Rydberg blockade on a 26-site patch of the honeycomb lattice, at detuning Δ = 1

26 atoms sit on a triangular grid of spacing 1 (dots are empty):
   .   .   1   .   2   .   .
 .   3   .   4   5   .   6   .
   .   7   8   .   9  10   .
11  12   .  13  14   .  15  16
   .  17  18   .  19  20   .
 .  21   .  22  23   .  24   .
   .   .  25   .  26   .   .
A radius of 1.9 blockades 81 pairs. No such pair may be doubly excited. In units of half the Rabi frequency, H = −Σ σˣᵢ − Δk on the allowed configurations, where k counts excited atoms and Δ = 1. Bound the lowest energy E₀.

Bounds, including those on Hψ/ψ, ⟨k⟩ and the cliques' levels, are rounded outwards (lower ones down, upper ones up). Widths come from the printed bounds.

Keeping the blockade only inside the cliques {1,3}, {2,4,5,9}, {6}, {7,11,12,17}, {8,13,14,18}, {10,15,16,20}, {19,22,23,26}, {21,25}, {24} enlarges the space, which can only lower the energy. Each clique is then a superatom whose drive grows as √size, with lowest level −(1 + √(1 + 4×4))/2 > −2.562, −(1 + √(1 + 4×2))/2 = −2 and −(1 + √(1 + 4×1))/2 > −1.619, so E₀ ≥ −5×2.562 − 2×2 − 2×1.619 = −20.048.

Off-diagonal elements are ≤ 0, so E₀ ≥ min Hψ/ψ for any ψ > 0 (Barta). The N(k) configurations with k excitations leave at most F(k) atoms free to be excited. Take ψ = 0.78ᵏ. Then Hψ/ψ (last column) is lowest for an excited set that leaves the most free:
k | N | such a set | its free atoms | F | −k/0.78 − k − 0.78F ≥
0 | 1 | {} | {1…26} | 26 | −20.28
1 | 26 | {11} | {1…6,8,9,10,13,14,15,16,18…26} | 22 | −19.45
2 | 244 | {3,11} | {2,4,5,6,9,10,13,14,15,16,18…26} | 19 | −19.39
3 | 1060 | {3,11,21} | {2,4,5,6,9,10,13,14,15,16,19,20,22,23,24,26} | 16 | −19.33
4 | 2294 | {3,6,11,16} | {4,5,13,14,18,19,21…26} | 12 | −18.49
5 | 2520 | {3,4,6,11,16} | {14,18,19,21…26} | 9 | −18.44
6 | 1387 | {3,4,6,11,16,21} | {14,19,22,23,24,26} | 6 | −18.38
7 | 356 | {3,4,6,11,14,16,21} | {22,24,26} | 3 | −18.32
8 | 40 | {3,4,6,11,14,16,21,22} | {24} | 1 | −19.04
9 | 2 | {3,4,6,11,14,16,21,22,24} | {} | 0 | −20.54
So this ψ gives E₀ ≥ −20.54. From above, ψ = 0.8ᵏ weights the rows by N×0.64ᵏ ≈ 1, 16.6, 99.9, 278, 385, 271, 95.3, 15.7, 1.13, 0.0360. The unrounded weights give ⟨k⟩ ≥ 3.983, so E₀ ≤ −(1 + 2/0.8)⟨k⟩ ≤ −13.94.

Now let ψ be any function of k. Barta gives E₀ ≥ −18.55 if every ratio r(k) = ψ(k+1)/ψ(k) has F(k)r(k) ≤ 18.55 − k − k/r(k−1). Rounding each down:
  r(0) = 18.55/26 → 0.7134
  r(1) = (18.55 − 1 − 1/0.7134)/22 → 0.734
  r(2) = (18.55 − 2 − 2/0.734)/19 → 0.7276
  r(3) = (18.55 − 3 − 3/0.7276)/16 → 0.7141
  r(4) = (18.55 − 4 − 4/0.7141)/12 → 0.7457
  r(5) = (18.55 − 5 − 5/0.7457)/9 → 0.7605
  r(6) = (18.55 − 6 − 6/0.7605)/6 → 0.7767
  r(7) = (18.55 − 7 − 7/0.7767)/3 → 0.8458
  r(8) = (18.55 − 8 − 8/0.8458)/1 → 1.0914
and finally 18.55 − 9 − 9/1.0914 ≈ 1.3 ≥ 0. This is a tridiagonal eigenproblem with squared off-diagonals (k+1)F(k) = 26, 44, 57, 64, 60, 54, 42, 24, 9. Rayleigh's upper bound replaces F(k) by its mean (k+1)N(k+1)/N(k), giving 26, 2²×244/26 ≈ 37.5, 3²×1060/244 ≈ 39.1, 4²×2294/1060 ≈ 34.6, 5²×2520/2294 ≈ 27.5, 6²×1387/2520 ≈ 19.8, 7²×356/1387 ≈ 12.6, 8²×40/356 ≈ 7.19, 9²×2/40 ≈ 4.05.

Or each excited atom brings its own factor:
atoms | neighbours | factor | true occupation ≈
11, 16 | 11: {7,12,17} | 1.08 | 0.65
1, 2, 25, 26 | 1: {3,4,5,8} | 0.69 | 0.07
3, 6, 21, 24 | 3: {1,7,8,12} | 1.08 | 0.57
4, 5, 22, 23 | 4: {1,2,5,7,8,9,13} | 0.76 | 0.23
7, 10, 17, 20 | 7: {3,4,8,11,12,13,17} | 0.46 | 0.01
12, 15 | 12: {3,7,8,11,17,18,21} | 0.46 | 0.01
8, 9, 18, 19 | 8: {1,3,4,5,7,12,13,14,18} | 0.39 | 0.01
13, 14 | 13: {4,7,8,9,14,17,18,19,22} | 0.86 | 0.24
Of the 7930 configurations, none is worse than the first of these three:
  {1,2,7,10,18,19} excited, none free: −6 − 2/0.69 − 2/0.46 − 2/0.39 ≥ −18.375
  {3,4,6,11,14,16,21,22,24} excited, none free: −9 − 6/1.08 − 2/0.76 − 1/0.86 ≥ −18.350
  {1,2,7,14,16,21,22,24} excited, none free: −8 − 2/0.69 − 1/0.46 − 1/0.86 − 3/1.08 − 1/0.76 ≥ −18.329
So E₀ ≥ −18.375, against −20.54 with one factor.

Barta's and Rayleigh's bounds, each optimized separately, with parameters counted after symmetry and widths relative to the 6.2306 that driving provably gains below −9:
  ψ(k), from the two tridiagonal eigenvalues (9 parameters): [−18.5449, −14.0725], 72%
  a factor per excited atom (8 parameters): [−18.3371, −15.0842], 52%
  × a function of k (16 parameters, 0.1 s): [−16.8978, −15.1115], 29%
  × a factor per free atom (23 parameters, 0.3 s): [−15.7415, −15.2118], 8.5%
  × pair factors at distance 2 in the blockade graph (56 parameters, 1 s): [−15.5108, −15.2199], 4.7%
  eigenvector (all 7930 configurations): [−15.2307, −15.2306]

Elsewhere ψ(k) gives [−5.46, −4.91] at Δ = −4, [−14.08, −10.77] at Δ = 0, [−24.21, −20.01] at Δ = 2 and [−180.46, −180.20] at Δ = 20. For large Δ the ends approach −9Δ − 9/Δ and −9Δ − 4.05/Δ.